A correlation in the hard-core lattice gas on a three-dimensional net with coordination 4

The infinite net has sites A, B and C in each cell (x,y,z). The bonds are A–B(1,0,0), A–C, A–C(0,1,0), A–C(0,0,−1), B–B(0,0,1), B–C and their translates, where a bare letter means cell 0. Each site holds n = 0 or 1 particles. The Boltzmann weight has a factor (1 − nᵢnⱼ) for each bond. Bound ⟨nᵢnⱼ⟩ on sites B and C(−1,0,0), averaged over the lattice's symmetries, in any periodic Gibbs state.

Bounds are rounded outwards (lower ones down, upper ones up), and the gaps between them come from the printed numbers.

Averaging over lattice symmetries keeps a state Gibbs. In a Gibbs state any finite set of free sites has Boltzmann probabilities given its boundary (the Dobrushin–Lanford–Ruelle equations), but the boundary's distribution is unknown. So any quantity's average lies between its least and greatest conditional mean, and terms that average to zero by symmetry may be added to it first. The tables give these conditional means, with one boundary state for each distinct row of means, and in each ⟨X⟩ is the wanted average. Boundary states that break an exclusion, or leave the free sites no allowed state, cannot occur and are left out.

Let site 0 = A be free, with the boundary 1 = B(1,0,0), 2 = C, 3 = C(0,1,0), 4 = C(0,0,−1). Take X = (n₁n₂ + n₁n₄)/2, Y = n₀ and V = (n₂ + n₄)/2. By symmetry ⟨Y⟩ = ⟨V⟩.
boundary | odds 0:1 | X | Y | V | X + (2/3)(Y − V)
0000 | 1:1 | 0 | 1/2 | 0 | 1/3
0001 | 1:0 | 0 | 0 | 1/2 | −0.333
0010 | 1:0 | 0 | 0 | 0 | 0
0101 | 1:0 | 0 | 0 | 1 | −0.667
1001 | 1:0 | 1/2 | 0 | 1/2 | 0.167
1101 | 1:0 | 1 | 0 | 1 | 1/3
X is least at 0000, 0001 and two other rows, so ⟨X⟩ ≥ 0. X + (2/3)(Y − V) is greatest at 0000 and 1101, so ⟨X⟩ ≤ 1/3.

Let sites 0 = A and 1 = B(1,0,0) be free, with the boundary 2 = C, 3 = C(0,1,0), 4 = C(0,0,−1), 5 = B(1,0,1), 6 = B(1,0,−1), 7 = C(1,0,0). Take X = (n₁n₂ + n₁n₄)/2, Y = n₀, V = (n₂ + n₄)/2 and W = (n₂n₅ + n₄n₆)/2. By symmetry ⟨Y⟩ = ⟨V⟩ and ⟨X⟩ = ⟨W⟩.
boundary | odds 00:01:10 | X | Y | V | W | X − (X − W) | X + (2/9)(Y − V) − (1/3)(X − W)
000000 | 1:1:1 | 0 | 1/3 | 0 | 0 | 0 | 0.074
000001 | 1:0:1 | 0 | 1/2 | 0 | 0 | 0 | 1/9
001000 | 1:1:0 | 1/4 | 0 | 1/2 | 0 | 0 | 0.056
001001 | 1:0:0 | 0 | 0 | 1/2 | 0 | 0 | −0.111
001010 | 1:0:0 | 0 | 0 | 1/2 | 1/2 | 0.500 | 0.056
010000 | 1:1:0 | 0 | 0 | 0 | 0 | 0 | 0
101000 | 1:1:0 | 1/2 | 0 | 1 | 0 | 0 | 1/9
101001 | 1:0:0 | 0 | 0 | 1 | 0 | 0 | −0.222
101010 | 1:0:0 | 0 | 0 | 1 | 1/2 | 0.500 | −0.056
101110 | 1:0:0 | 0 | 0 | 1 | 1 | 1.000 | 1/9
X − (X − W) is least at 000000, 000001 and five other rows, so ⟨X⟩ ≥ 0. X + (2/9)(Y − V) − (1/3)(X − W) is greatest at 000001, 101000 and 101110, so ⟨X⟩ ≤ 1/9.

Using every such identity gives a linear program for the boundary states' probabilities. Each row below adds one set of free sites, which replaces any that it contains. Gaps are relative to |⟨nᵢnⱼ⟩|, which is 0.0550 at the last row's midpoint.
region added | unknowns | ⟨nᵢnⱼ⟩ ≥ | ⟨nᵢnⱼ⟩ ≤ | gap | time
each single site | 21 | 0.000 | 0.334 | 607% | 0.01 s
A, C(0,1,0) | 33 | 0.000 | 0.286 | 520% | 0.01 s
B, B(0,0,1) | 48 | 0.000 | 0.221 | 402% | 0.01 s
A, B(1,0,0) | 88 | 0.000 | 0.084 | 153% | 0.03 s
B(0,0,−1), C(0,0,−1), A | 240 | 0.034 | 0.079 | 82% | 0.07 s
A, B(1,0,0), C(1,0,0) | 324 | 0.035 | 0.079 | 80% | 0.1 s
B(0,0,−1), C(0,0,−1), A, B | 620 | 0.038 | 0.071 | 60% | 0.3 s
A, C, B(1,0,0), A(0,0,1), B(1,0,1) | 652 | 0.039 | 0.071 | 58% | 0.2 s

In row 7, the range is [0.000, 0.251] from one region and its own symmetries alone, [0.000, 0.107] with identities between single sites and [0.034, 0.074] with those between pairs. With an added weight w^(nᵢ) for each site, row 7 gives [0.035, 0.060] at w = 4/5, [0.036, 0.064] at w = 7/8, [0.040, 0.078] at w = 8/7 and [0.042, 0.082] at w = 5/4.